Lattice gas on the bcc lattice, with a hard core, V₂, V₄ and V₅

The infinite bcc lattice consists of the integer points (x, y, z) with all three coordinates even or all odd, with metric R² = x² + y² + z². Each site has an occupation n = 0 or 1, and H = Σ V nᵢnⱼ, counting each pair once, with couplings labelled by symmetry class. No two particles may form a pair of class 1.

class | R² | example | pairs per site
1 | 3 | (0,0,0) to (1,1,1) | 4
2 | 4 | (0,0,0) to (2,0,0) | 3
4 | 11 | (0,0,0) to (3,1,1) | 12
5 | 12 | (0,0,0) to (2,2,2) | 4

Bound the least energy per site E₀ at each density θ from 0 to close packing, for (V₂, V₄, V₅) = (20, 5, 6), (−3, 1, 1), (−3, −1, 2), (12, 7, −9), (8, 3, −2) and (20, −13, −22).

With spatial averages θ = ⟨n⟩ and P = ⟨nᵢnⱼ⟩, the energy per site is E = 3V₂P₂ + 12V₄P₄ + 4V₅P₅. An inequality that holds in every state of a small cluster can be averaged over all the cluster's symmetry images. That makes it a linear constraint on these moments in any configuration, periodic or not. Below, a, b, c, … are the values on a cluster's sites, in order, and brackets give the classes of their pairs. Coexisting domains of two structures attain the chord between their points (θ, E). Kanamori's method proves a chord to be E₀ by writing E minus the chord as a sum of nonnegative terms.

For (20, 5, 6), E = 60P₂ + 60P₄ + 24P₅. A search of periodic cells suggests these structures, with moments (θ, P₂, P₄, P₅):
I: the empty lattice; (0, 0, 0, 0); E = 0
II: particles only where x + y + z ≡ 0 mod 4 (4-site cell, D0₃ order); (1/4, 0, 0, 0); E = 0
III: particles only where x ≡ 0 mod 2 (2-site cell, B2 order); (1/2, 1/2, 0, 1/2); E = 42

Chord I–II is exact, as E = 60P₂ + 60P₄ + 24P₅ ≥ 0.
On the 4-site cluster a (−1,−1,−1), b (0,0,0), c (2,0,0), d (1,1,1) [ab, bd, cd excluded; bc in class 2; ac in 4; ad in 5], the integer N = a+b+c+d has ⟨N⟩ = 4θ and ⟨N²⟩ = 4θ + 2P₂ + 2P₄ + 2P₅, so (N−1)(N−2) ≥ 0 gives L₁ = 1 − 4θ + P₂ + P₄ + P₅ ≥ 0.
On the tetrahedron a (0,0,0), b (2,0,0), c (1,−1,1), d (1,1,1) [ac, ad, bc, bd excluded; ab, cd in 2], N = a+b+c+d has ⟨N⟩ = 4θ and ⟨N²⟩ = 4θ + 4P₂, so (N−1)(N−2) ≥ 0 gives L₂ = 1 − 4θ + 2P₂ ≥ 0.
Chord II–III is exact, as E − (168θ − 42) = 24L₁ + 18L₂ + 36P₄ ≥ 0.
On (0,0,0), (1,1,1) [excluded], L₃ = ⟨(1−a)(1−b)⟩ = 1 − 2θ ≥ 0.
Also 1/2 − θ = (1/2)L₃, so III is close-packed.

So at chemical potential μ the ground state has θ = 1/4 for 0 < μ < 168. A linear program at fixed θ also bounds E₀, starting from the range that the one-site moment leaves each term alone (Fréchet's inequalities). The table gives its bound at the θ of II and III as larger clusters are admitted, and the worst gap there, relative to |E| = 42 of III.

θ | 1/4 | 1/2 | gap
each term alone (Fréchet) | 0 | 0 | 100%
plus L on ≤ 2 sites | 0 | 0 | 100%
plus L on ≤ 4 sites | 0 | 42 | 0

For (−3, 1, 1), E = −9P₂ + 12P₄ + 4P₅. The candidates are:
I: θ = 0, E = 0
IV: particles only where z ≡ 0 mod 4 (4-site cell, space group P4/mmm); (1/4, 1/6, 0, 0); E = −3/2
III: θ = 1/2, E = −5/2

On the tetrahedron a (2,2,0), b (2,0,0), c (0,0,0), d (0,0,2) [ab, bc, cd in 2; da in 5], one of a = b, b = c, c = d, d ≠ a must fail. Their failure rates obey 3(2θ − 2P₂) + (1 − 2θ + 2P₅) ≥ 1, or L₄ = 2θ − 3P₂ + P₅ ≥ 0.
Chord I–IV is exact, as E + 6θ = 3L₄ + 12P₄ + P₅ ≥ 0.
On the tetrahedron a (1,1,−1), b (0,2,0), c (−1,−1,1), d (2,0,2) [ab excluded; ad, bc, cd in 4; ac, bd in 5], N = a+b+c+d has ⟨N⟩ = 4θ and ⟨N²⟩ = 4θ + 6P₄ + 4P₅, so (N−1)(N−2) ≥ 0 gives L₅ = 1 − 4θ + 3P₄ + 2P₅ ≥ 0.
Chord IV–III is exact, as E − (−4θ − 1/2) = 3L₄ + (1/2)L₅ + (21/2)P₄ ≥ 0.
So θ = 1/4 for −6 < μ < −4.

For (−3, −1, 2), E = −9P₂ − 12P₄ + 8P₅. The candidates are:
I: θ = 0, E = 0
V: particles only where z ≡ 0 mod 3 (3-site cell, C11b order); (1/3, 2/9, 1/9, 0); E = −10/3
III: θ = 1/2, E = −1/2

On a (1,1,−1), b (−2,0,0), c (0,0,0), d (1,−1,1), e (0,2,2) [ac, cd excluded; bc in 2; ad, ce in a further class 3, with R² = 8; ab, ae, bd, de in 4; be in 5], N = a−b+c+d−e has ⟨N⟩ = θ and ⟨N²⟩ = 5θ − 2P₂ − 8P₄ + 2P₅, so N(N−1) ≥ 0 gives L₆ = 2θ − P₂ − 4P₄ + P₅ ≥ 0.
Chord I–V is exact, as E + 10θ = 2L₄ + 3L₆ + 3P₅ ≥ 0.
On (−2,0,0), (0,0,0), (1,1,1) [bc excluded; ab in 2; ac in 4], (b+c−a)(b+c−a−1) ≥ 0 gives L₇ = θ − P₂ − P₄ ≥ 0.
On a (1,1,−1), b (0,0,0), c (2,0,0), d (0,2,0), e (2,2,0), f (−1,1,1), g (1,1,1), add these lines, whose means follow the arrows:
  −2(a + b + d + g) → −8θ
  2(ag + bd) → 4P₂
  −(cf + ef) → −2P₄
Over 26 allowed states the least sum is −2, so L₈ = 1 − 4θ + 2P₂ − P₄ ≥ 0.
Chord V–III is exact, as E − (17θ − 9) = 8L₁ + 19L₇ + L₈ ≥ 0.
So θ = 1/3 for −10 < μ < 17.

For (12, 7, −9), E = 36P₂ + 84P₄ − 36P₅. The candidates are:
I: θ = 0, E = 0
VI: particles only at (0,0,0), with periods (2,2,2), (2,−2,2), (−2,2,2) (8-site cell, space group Im-3m); (1/8, 0, 0, 1/8); E = −9/2
VII: particles only at (0,0,0), with periods (0,2,0), (2,0,2), (2,0,−2) (4-site cell, space group P4/mmm); (1/4, 1/12, 0, 1/4); E = −6
VIII: particles only at (0,0,0), (0,2,0), (0,0,2), with periods (2,2,2), (2,−2,2), (−2,2,2) (8-site cell, space group Im-3m); (3/8, 1/4, 0, 3/8); E = −9/2
III: θ = 1/2, E = 0

On (−2,0,0), (1,1,1), (0,2,2) [bc excluded; ab in 4; ac in 5], (b+c−a)(b+c−a−1) ≥ 0 gives L₉ = θ − P₄ − P₅ ≥ 0.
Chord I–VI is exact, as E + 36θ = 36L₉ + 36P₂ + 120P₄ ≥ 0.
On a (−1,1,−1), b (1,1,−1), c (0,0,0), d (2,0,0), e (0,2,0), f (2,2,0), g (−1,1,1), k (1,1,1), l (0,0,2), add:
  3f − (a + b + c + d + e + g + k) → −4θ
  4cl + ab + ag + bk + cd + ce + df + ef + gk → 12P₂
  ad + af + dg − 3fg → 0, in class 4
  −4fl → −4P₅
  ak + bg + de − 3cf → 0, in class 3
Over 62 allowed states the least sum is −1, so L₁₀ = 1 − 4θ + 12P₂ − 4P₅ ≥ 0.
Chord VI–VII is exact, as E − (−12θ − 3) = 24L₉ + 3L₁₀ + 108P₄ ≥ 0.
On the sites of L₁₀, add:
  2f − 2(a + b + c + d + e + g + k) → −12θ
  4cl + ab + ag + bk + cd + ce + df + ef + gk → 12P₂
  ad + af + dg − 3fg → 0, in class 4
  −4fl → −4P₅
  ak + bg + de − 3cf → 0, in class 3
Over 62 allowed states the least sum is −3, so L₁₁ = 3 − 12θ + 12P₂ − 4P₅ ≥ 0.
Chord VII–VIII is exact, as E − (12θ − 9) = 24L₉ + 3L₁₁ + 108P₄ ≥ 0.
Chord VIII–III is exact, as E − (36θ − 18) = 18L₂ + 36L₉ + 120P₄ ≥ 0.
So θ = 1/8 for −36 < μ < −12, θ = 1/4 for −12 < μ < 12 and θ = 3/8 for 12 < μ < 36.

For (8, 3, −2), E = 24P₂ + 36P₄ − 8P₅. The candidates are:
I: θ = 0, E = 0
VI: θ = 1/8, E = −1
II: θ = 1/4, E = 0
VIII: θ = 3/8, E = 3
III: θ = 1/2, E = 8

Chord I–VI is exact, as E + 8θ = 8L₉ + 24P₂ + 44P₄ ≥ 0.
Chord VI–II is exact, as E − (8θ − 2) = 2L₁₀ + 36P₄ ≥ 0.
Chord II–VIII is exact, as E − (24θ − 6) = 2L₁₁ + 36P₄ ≥ 0.
Chord VIII–III is exact, as E − (40θ − 12) = 12L₂ + 8L₉ + 44P₄ ≥ 0.
So θ = 1/8 for −8 < μ < 8, θ = 1/4 for 8 < μ < 24 and θ = 3/8 for 24 < μ < 40.

For (20, −13, −22), E = 60P₂ − 156P₄ − 88P₅. The candidates are:
I: θ = 0, E = 0
VI: θ = 1/8, E = −11
IX: particles only where 3x − z ≡ 0 mod 8 (4-site cell, space group Immm); (1/4, 1/12, 1/12, 1/8); E = −19
VIII: θ = 3/8, E = −18
III: θ = 1/2, E = −14

On a (0,0,0), b (2,0,0), c (0,2,0), d (2,2,0), e (1,−1,1), f (−1,1,1), g (3,1,1), k (1,3,1), l (0,0,2), m (2,0,2), o (0,2,2), p (2,2,2), add:
  a + b + c + d + l + m + o + p → 8θ
  al + bm + co + dp → 4P₂
  −(ag + ak + bf + bk + ce + cg + de + df + eo + ep + fm + fp + gl + go + kl + km) → −16P₄
  −2(ap + bo + cm + dl) → −8P₅
  ef + eg + fk + gk − (ad + bc + lp + mo) → 0, in class 3
Over 343 allowed states the least sum is 0, so L₁₂ = 2θ + P₂ − 4P₄ − 2P₅ ≥ 0.
Chord I–VI is exact, as E + 88θ = 20L₉ + 34L₁₂ + 26P₂ ≥ 0.
On a (0,0,−2), b (2,0,−2), c (1,−1,−1), d (−1,1,−1), e (1,1,−1), f (3,1,−1), g (1,3,−1), k (0,−2,0), l (2,−2,0), m (0,0,0), o (2,0,0), p (0,2,0), r (2,2,0), s (1,−1,1), t (−1,1,1), u (1,1,1), v (3,1,1), w (1,3,1), β (0,0,2), γ (2,0,2), add:
  5(a + b + d + f + t + v + β + γ) + 4(g + k + l + w) − 6(e + m + o + u) → 32θ
  8(ce + mp + or + su) + 6(eu + mo) + 3(am + bo + de + ef + mβ + oγ + tu + uv) + 2(ab + cs + dt + fv + pr + βγ) − 2(eg + km + lo + uw) → 72P₂
  2(cp + cr + ps + rs) − 2(af + at + bd + bv + dβ + ek + el + fγ + gm + go + ku + lu + mw + ow + tγ + vβ) − 4(ag + as + au + bg + bs + bu + cβ + cγ + dk + do + dr + eβ + eγ + fl + fm + fp + kt + lv + mv + ot + pv + rt + wβ + wγ) → −120P₄
  −2(al + bk + dw + fw + gt + gv + kγ + lβ) − 8(ar + bp + ct + cv + ds + fs + pγ + rβ) → −80P₅
Over 6,353 allowed states the least sum is −6, so L₁₃ = 3 + 16θ + 36P₂ − 60P₄ − 40P₅ ≥ 0.
Chord VI–IX is exact, as E − (−64θ − 3) = 24L₁₂ + L₁₃ ≥ 0.
On a (−1,1,−1), b (1,1,−1), c (0,0,0), d (2,0,0), e (0,2,0), f (2,2,0), g (1,−1,1), k (−1,1,1), l (1,1,1), m (0,0,2), add:
  a + f − (b + c + e + l) → −2θ
  bl + ce → 2P₂
  −(ad + am + dk + fg + fk) → −5P₄
  −(ag + fm) → −2P₅
Over 84 allowed states the least sum is −1, so L₁₄ = 1 − 2θ + 2P₂ − 5P₄ − 2P₅ ≥ 0.
On a (1,1,−1), b (0,0,0), c (2,0,0), d (0,2,0), e (2,2,0), f (1,−1,1), g (−1,1,1), k (1,1,1), l (3,1,1), m (0,0,2), o (2,0,2), add:
  −(d + e + m + o) − 3(a + f) − 4(b + c) − 6k → −24θ
  3(ak + fk) + 2(bc + bd + bm + ce + co) + de + mo → 18P₂
  −(am + ao + df + dl + ef + eg + go + lm) − 2(bl + cg) → −12P₄
  −2(do + em) → −4P₅
Over 119 allowed states the least sum is −6, so L₁₅ = 3 − 12θ + 9P₂ − 6P₄ − 2P₅ ≥ 0.
On a (1,−1,−1), b (1,1,−1), c (0,0,0), d (2,0,0), e (0,2,0), f (2,2,0), g (1,−1,1), k (−1,1,1), l (1,1,1), m (3,1,1), o (0,0,2), p (2,0,2), r (0,2,2), s (2,2,2), add:
  8a + 2(e + f + k + m + o + p + r + s) → 24θ
  er + fs + or + ps − 2(kl + lm) → 0, in class 2
  −(br + bs + gr + gs) − 2(ae + af + ao + ap + bo + bp + cm + dk + eg + em + fg + fk + kp + ks + mo + mr) → −36P₄
  −2(cs + dr) − 4(ep + fo) − 6(ak + am) → −24P₅
  4al − (es + fr + os + pr) → 0, in class 3
Over 520 allowed states the least sum is 0, so L₁₆ = 2θ − 3P₄ − 2P₅ ≥ 0.
Chord IX–VIII is exact, as E − (8θ − 21) = 3L₁₄ + 6L₁₅ + 35L₁₆ ≥ 0.
Chord VIII–III is exact, as E − (32θ − 30) = 28L₉ + 30L₁₄ + 22P₄ ≥ 0.
So θ = 1/8 for −88 < μ < −64, θ = 1/4 for −64 < μ < 8 and θ = 3/8 for 8 < μ < 32.

The searches whose results were kept took 4 s.